A lower bound worked in full for HPO, (4e, 4o)

The model geometry is Cs, with these bond lengths in Å: P–O 1.50; P–H 1.48. Angle: H–P–O 105°. H is the Coulomb Hamiltonian of 4 electrons in the 4 natural orbitals of a ¹A′ CASSCF/def2-SVP solution, with 10 inner orbitals (9 a′, 1 a″) kept full.

Orbitals (Cs labels; main atomic weights):
1 (a′): σ(P–O); O 2p 69%, P 3p 25%
2 (a″): π(P–O); O 2p 67%, P 3p 32%
3 (a″): π*(P–O); P 3p 62%, O 2p 32%
4 (a′): σ*(P–O); P 3p 42%, O 2p 18%, non-valence 17%

With E_pq = Σ_σ a†_pσ a_qσ, and leaving out the constant energy of the nuclei and inner orbitals, H = Σ h_pq E_pq + ½ Σ (pq|rs)(E_pq E_rs − δ_qr E_ps). The integrals below, rounded to whole millihartrees (mEh), define this finite model, whose lower bounds say nothing about the continuum. Those not related to them by permutation symmetry are zero.
h₁₁ = −2568, h₂₂ = −2123, h₃₃ = −1683, h₄₄ = −1493, h₁₄ = 377, h₂₃ = −431
(11|11) = 725, (22|22) = 539, (33|33) = 514, (44|44) = 668, (11|22) = 561, (11|33) = 527, (11|44) = 670, (22|33) = 508, (22|44) = 538, (33|44) = 531
(12|12) = 39, (13|13) = 17, (14|14) = 177, (23|23) = 172, (24|24) = 28, (34|34) = 39
(11|14) = −155, (11|23) = 146, (12|13) = 9, (12|24) = −3, (12|34) = −34, (13|24) = −19, (13|34) = −5, (14|22) = −111, (14|23) = −138, (14|33) = −93, (14|44) = −129, (22|23) = 142, (23|33) = 111, (23|44) = 115, (24|34) = −1

Enclose its lowest singlet energy E by a trial state and a certificate short enough to check.

Energy bounds are rounded outwards (lower ones down, upper ones up), and floors on eigenvalues and the certificate's constant are rounded down. Gaps come from the printed energies.

The determinant Φ with occupations |2200⟩ has E₀ = 2h₁₁ + 2h₂₂ + (11|11) + (22|22) + 4(11|22) − 2(12|12) = −5952. These orthogonal functions have its spin:
E₃₂E₄₁Φ, with squared norm 4 and coupling to Φ −2(13|24) + 4(14|23) = −514
E₃₂²Φ/2, with coupling to Φ (23|23) = 172, lies −2h₂₂ + 2h₃₃ − (22|22) + (33|33) − 4(11|22) + 4(11|33) + 2(12|12) − 2(13|13) = 763 above it
E₄₁²Φ/2, with coupling to Φ (14|14) = 177
E₃₁²E₄₂²Φ/4, with coupling to Φ 0
On Φ and these, H − E₀ has the lower triangle [0; −514, 6830; 172, −484, 763; 177, −484, 0, 2023; 0, −514, 177, 172, 2828]. The coefficients 1, 0.06, −0.18, −0.07, 0.03 give E ≤ −5952 − 76.5773/1.0526 ≤ −6024.75. Full CI, which is numerically exact, gives E ≤ −6027.253, so the correlation energy E₀ − E is 75.253 mEh.

On 4 electrons, H is a sum over pairs of K = (h + h′)/3 + v, where h and h′ act on the pair's two electrons and v is their repulsion. A singlet has on average 3 singlet and 3 triplet pairs. Each costs at least K's lowest eigenvalue for its spin (the D condition). The normalized pair 11 has 2×(−2568)/3 + 725 = −987.0, and 12 has (−2568 − 2123)/3 + 561 ± 39. Here are K's blocks, as rounded lower triangles, each with a floor on its eigenvalues that was proved by exact elimination.
Singlet 11, 14, 22, 23, 33, 44: [−987.0; −41.5, −506.7; 39.0, −4.2, −876.3; 12.7, −53.0, −2.4, −588.7; 17.0, −7.1, 172.0, −46.2, −608.0; 177.0, −4.7, 28.0, −1.4, 39.0, −327.3] ≥ −1042.7
Singlet 12, 13, 24, 34: [−963.7; 11.3, −873.0; 11.7, −172.0, −639.3; −157.0, 27.7, −29.7, −488.7] ≥ −1017.1
Triplet 12, 13, 24, 34: [−1041.7; −6.7, −907.0; −17.7, 104.0, −695.3; 119.0, −37.7, −27.7, −566.7] ≥ −1070.4
Triplet 14, 23: [−860.7; −15.0, −932.7] ≥ −935.7
So E ≥ −3×1042.7 − 3×1070.4 = −6339.3, a gap of 415% of the correlation energy.

Holes give the Q condition. The full shell has the Fock elements F₁₁ = −2568 + 725 + 2×561 − 39 + 2×527 − 17 + 2×670 − 177 = 1440, F₂₂ = −2123 + 539 + 2×561 − 39 + 2×508 − 172 + 2×538 − 28 = 1391, F₃₃ = −1683 + 514 + 2×527 − 17 + 2×508 − 172 + 2×531 − 39 = 1735, F₄₄ = −1493 + 668 + 2×670 − 177 + 2×538 − 28 + 2×531 − 39 = 2409, F₁₄ = −307 and F₂₃ = 336, and the energy tr(h + F) = −892. Its 4 holes have −F for h and the same repulsion, and form 3 singlet and 3 triplet pairs.
Singlet 11, 14, 22, 23, 33, 44: [−235.0; −74.5, −436.0; 39.0, −4.2, −388.3; 12.7, −53.0, 42.4, −362.0; 17.0, −7.1, 172.0, −1.4, −642.7; 177.0, −37.7, 28.0, −1.4, 39.0, −938.0] ≥ −984.2
Singlet 12, 13, 24, 34: [−343.7; 43.0, −514.3; −11.7, −172.0, −700.7; −157.0, 4.3, 2.0, −811.3] ≥ −860.6
Triplet 12, 13, 24, 34: [−421.7; 25.0, −548.3; 5.7, 104.0, −756.7; 119.0, −14.3, 4.0, −889.3] ≥ −919.5
Triplet 14, 23: [−790.0; −15.0, −706.0] ≥ −792.6
So E ≥ −892 − 3×984.2 − 3×919.5 = −6603.1, a gap of 765%.

Subtracting squares first does better. Let γ_pq = ⟨E_pq⟩ and Γ_pq,rs = Σ_στ ⟨a†_pσ a†_qτ a_sτ a_rσ⟩ = Γ_qp,sr = Γ_rs,pq in a real state, so that ⟨H⟩ = Σ h_pq γ_pq + ½ Σ (pr|qs) Γ_pq,rs. ‖B‖² is ⟨B†B⟩ summed over any spin components, P†_pq = a†_p↑a†_q↓ + a†_q↑a†_p↓ (one term if p = q), T†_pq creates a normalized triplet pair, and σ_pq = a†_p σ a_q with Pauli's matrices.
s₁ = ‖E₁₄ − 0.51E₂₃ − 0.22E₃₂ + 0.15E₄₁‖² = 0.0225γ₁₁ + 0.0484γ₂₂ + 0.2601γ₃₃ + γ₄₄ + 1.0225Γ₁₄,₄₁ + 0.3085Γ₂₃,₃₂ + 0.3Γ₁₁,₄₄ − 0.593Γ₁₂,₄₃ − 1.086Γ₁₃,₄₂ + 0.2244Γ₂₂,₃₃
s₂ = ‖T†₁₄‖² = 3 − 1.5γ₁₁ − 1.5γ₄₄ + 0.5Γ₁₄,₁₄ − 0.5Γ₁₄,₄₁
s₃ = ‖P†₂₂ + 0.58P†₁₁ + 0.21P†₃₃ + 0.09P†₄₄‖² = 1.3886 − 0.3364γ₁₁ − γ₂₂ − 0.0441γ₃₃ − 0.0081γ₄₄ + 0.1682Γ₁₁,₁₁ + 0.5Γ₂₂,₂₂ + 0.02205Γ₃₃,₃₃ + 0.00405Γ₄₄,₄₄ + 0.58Γ₁₁,₂₂ + 0.1218Γ₁₁,₃₃ + 0.0522Γ₁₁,₄₄ + 0.21Γ₂₂,₃₃ + 0.09Γ₂₂,₄₄ + 0.0189Γ₃₃,₄₄
s₄ = ‖E₁₂ − 0.73E₄₃ + 0.37E₁₃‖² = γ₂₂ + 0.6698γ₃₃ + 0.74γ₂₃ + Γ₁₂,₂₁ + 0.1369Γ₁₃,₃₁ + 0.5329Γ₃₄,₄₃ + 0.74Γ₁₂,₃₁ − 1.46Γ₁₃,₂₄ − 0.5402Γ₁₃,₃₄
s₅ = ‖P†₁₁ − 0.3P†₁₄ + 0.08P†₄₄ + 0.07P†₂₃‖² = 1.1962 − 1.09γ₁₁ − 0.0049γ₂₂ − 0.0049γ₃₃ − 0.0964γ₄₄ + 0.648γ₁₄ + 0.5Γ₁₁,₁₁ + 0.09Γ₁₄,₁₄ + 0.09Γ₁₄,₄₁ + 0.0049Γ₂₃,₂₃ + 0.0049Γ₂₃,₃₂ + 0.0032Γ₄₄,₄₄ − 0.6Γ₁₁,₁₄ + 0.14Γ₁₁,₂₃ + 0.08Γ₁₁,₄₄ − 0.042Γ₁₄,₂₃ − 0.042Γ₁₄,₃₂ − 0.048Γ₁₄,₄₄ + 0.0112Γ₂₃,₄₄
s₆ = ‖E₁₃ − 0.34E₁₂ + 0.04E₄₃‖² = 0.1156γ₂₂ + 1.0016γ₃₃ − 0.68γ₂₃ + 0.1156Γ₁₂,₂₁ + Γ₁₃,₃₁ + 0.0016Γ₃₄,₄₃ − 0.68Γ₁₂,₃₁ − 0.0272Γ₁₃,₂₄ + 0.08Γ₁₃,₃₄
s₇ = ‖σ₁₄ − 0.68σ₂₃ + 0.16σ₃₂ − 0.11σ₄₁‖² = 0.0363γ₁₁ + 0.0768γ₂₂ + 1.3872γ₃₃ + 3γ₄₄ − 2.0242Γ₁₄,₁₄ − 1.0121Γ₁₄,₄₁ − 0.976Γ₂₃,₂₃ − 0.488Γ₂₃,₃₂ + 0.66Γ₁₁,₄₄ − 0.9392Γ₁₂,₃₄ − 0.4696Γ₁₂,₄₃ + 2.7904Γ₁₃,₂₄ + 1.3952Γ₁₃,₄₂ + 0.6528Γ₂₂,₃₃
s₈ = ‖E₂₃ + 0.55E₁₄ + 0.11E₃₂ − 0.08E₄₁‖² = 0.0064γ₁₁ + 0.0121γ₂₂ + γ₃₃ + 0.3025γ₄₄ + 0.3089Γ₁₄,₄₁ + 1.0121Γ₂₃,₃₂ − 0.088Γ₁₁,₄₄ − 0.039Γ₁₂,₄₃ + 1.0824Γ₁₃,₄₂ + 0.22Γ₂₂,₃₃
s₉ = ‖P†₁₁ − 0.57P†₂₂ + 0.07P†₄₄ − 0.06P†₃₃‖² = 1.3334 − γ₁₁ − 0.3249γ₂₂ − 0.0036γ₃₃ − 0.0049γ₄₄ + 0.5Γ₁₁,₁₁ + 0.16245Γ₂₂,₂₂ + 0.0018Γ₃₃,₃₃ + 0.00245Γ₄₄,₄₄ − 0.57Γ₁₁,₂₂ − 0.06Γ₁₁,₃₃ + 0.07Γ₁₁,₄₄ + 0.0342Γ₂₂,₃₃ − 0.0399Γ₂₂,₄₄ − 0.0042Γ₃₃,₄₄

In ⟨H⟩ − 400.9s₁ − 60.8s₂ − 72s₃ − 88.7s₄ − 141s₅ − 63.9s₆ − 26s₇ − 101s₈ − 10s₉, these coefficients change:
constant: −3×60.8 − 1.3886×72 − 1.1962×141 − 1.3334×10 ≥ −464.38
γ₁₁: −2568 − 0.0225×400.9 + 1.5×60.8 + 0.3364×72 + 1.09×141 − 0.0363×26 − 0.0064×101 + 10 ≈ −2299.5
γ₂₂: −2123 − 0.0484×400.9 + 72 − 88.7 + 0.0049×141 − 0.1156×63.9 − 0.0768×26 − 0.0121×101 + 0.3249×10 ≈ −2165.77
γ₃₃: −1683 − 0.2601×400.9 + 0.0441×72 − 0.6698×88.7 + 0.0049×141 − 1.0016×63.9 − 1.3872×26 − 101 + 0.0036×10 ≈ −2043.85
γ₄₄: −1493 − 400.9 + 1.5×60.8 + 0.0081×72 + 0.0964×141 − 3×26 − 0.3025×101 + 0.0049×10 ≈ −1897.03
γ₁₄: 754 − 0.648×141 ≈ 662.63
γ₂₃: −862 − 0.74×88.7 + 0.68×63.9 ≈ −884.19
Γ₁₁,₁₁: 362.5 − 0.1682×72 − 0.5×141 − 0.5×10 ≈ 274.89
Γ₁₂,₂₁: 39 − 88.7 − 0.1156×63.9 ≈ −57.09
Γ₁₃,₃₁: 17 − 0.1369×88.7 − 63.9 ≈ −59.04
Γ₁₄,₁₄: 670 − 0.5×60.8 − 0.09×141 + 2.0242×26 ≈ 679.54
Γ₁₄,₄₁: 177 − 1.0225×400.9 + 0.5×60.8 − 0.09×141 + 1.0121×26 − 0.3089×101 ≈ −220.09
Γ₂₂,₂₂: 269.5 − 0.5×72 − 0.16245×10 ≈ 231.88
Γ₂₃,₂₃: 508 − 0.0049×141 + 0.976×26 ≈ 532.69
Γ₂₃,₃₂: 172 − 0.3085×400.9 − 0.0049×141 + 0.488×26 − 1.0121×101 ≈ −41.9
Γ₃₃,₃₃: 257 − 0.02205×72 − 0.0018×10 ≈ 255.39
Γ₃₄,₄₃: 39 − 0.5329×88.7 − 0.0016×63.9 ≈ −8.37
Γ₄₄,₄₄: 334 − 0.00405×72 − 0.0032×141 − 0.00245×10 ≈ 333.23
Γ₁₁,₁₄: −310 + 0.6×141 = −225.4
Γ₁₁,₂₂: 39 − 0.58×72 + 0.57×10 = 2.94
Γ₁₁,₂₃: 18 − 0.14×141 = −1.74
Γ₁₁,₃₃: 17 − 0.1218×72 + 0.06×10 ≈ 8.83
Γ₁₁,₄₄: 177 − 0.3×400.9 − 0.0522×72 − 0.08×141 − 0.66×26 + 0.088×101 − 0.07×10 ≈ 32.72
Γ₁₂,₃₁: 18 − 0.74×88.7 + 0.68×63.9 ≈ −4.19
Γ₁₂,₃₄: −38 + 0.9392×26 ≈ −13.58
Γ₁₂,₄₃: −276 + 0.593×400.9 + 0.4696×26 + 0.039×101 ≈ −22.12
Γ₁₃,₂₄: −68 + 1.46×88.7 + 0.0272×63.9 − 2.7904×26 ≈ −9.31
Γ₁₃,₃₄: −10 + 0.5402×88.7 − 0.08×63.9 ≈ 32.8
Γ₁₃,₄₂: −276 + 1.086×400.9 − 1.3952×26 − 1.0824×101 ≈ 13.78
Γ₁₄,₂₃: −68 + 0.042×141 ≈ −62.08
Γ₁₄,₃₂: −38 + 0.042×141 ≈ −32.08
Γ₁₄,₄₄: −258 + 0.048×141 ≈ −251.23
Γ₂₂,₃₃: 172 − 0.2244×400.9 − 0.21×72 − 0.6528×26 − 0.22×101 − 0.0342×10 ≈ 27.38
Γ₂₂,₄₄: 28 − 0.09×72 + 0.0399×10 ≈ 21.92
Γ₂₃,₄₄: −2 − 0.0112×141 ≈ −3.58
Γ₃₃,₄₄: 39 − 0.0189×72 + 0.0042×10 ≈ 37.68
Sharing each, unrounded, among its equal moments gives new integrals, and a new K.
Singlet 11, 14, 22, 23, 33, 44: [−983.22; −3.20, −939.40; 2.94, −4.24, −980.10; −1.23, −47.08, −7.59, −912.42; 8.83, −7.07, 27.38, −51.43, −851.78; 32.72, −21.46, 21.92, −2.53, 37.68, −598.22] ≥ −986.36
Singlet 12, 13, 24, 34: [−984.51; −3.46, −979.83; −3.56, 2.23, −788.27; −17.85, 33.84, −33.36, −791.00] ≥ −986.40
Triplet 12, 13, 24, 34: [−870.34; 0.73, −861.74; −2.44, −11.55, −844.27; 4.27, −1.04, −31.36, −774.26] ≥ −870.60
Triplet 14, 23: [−499.21; −15.00, −828.62] ≥ −829.31
So E ≥ −464.38 − 3×986.40 − 3×870.60 = −6035.38, a gap of 11%, and with the short trial state −6035.38 ≤ E ≤ −6024.75.

What each square buys, with the weights optimized afresh each time:
square | E ≥ with those up to it | E ≥ with all but it
s₁ | −6245 | −6214.1
s₂ | −6163.7 | −6074.2
s₃ | −6107.6 | −6104.1
s₄ | −6080.5 | −6092.1
s₅ | −6057.5 | −6060.6
s₆ | −6043.4 | −6051.6
s₇ | −6041.1 | −6042.3
s₈ | −6035.9 | −6041.1
s₉ | −6035.1 | −6035.9

A semidefinite program over all squares of aa, a†a† and a†a (DQG) certifies −6029.210 (a gap of 2.6%, in 0.04 s). Adding T1 and T2′, the sums of two squares of cubic operators whose three-electron terms cancel, gives −6027.352 (a gap of 0.13%, in 0.09 s).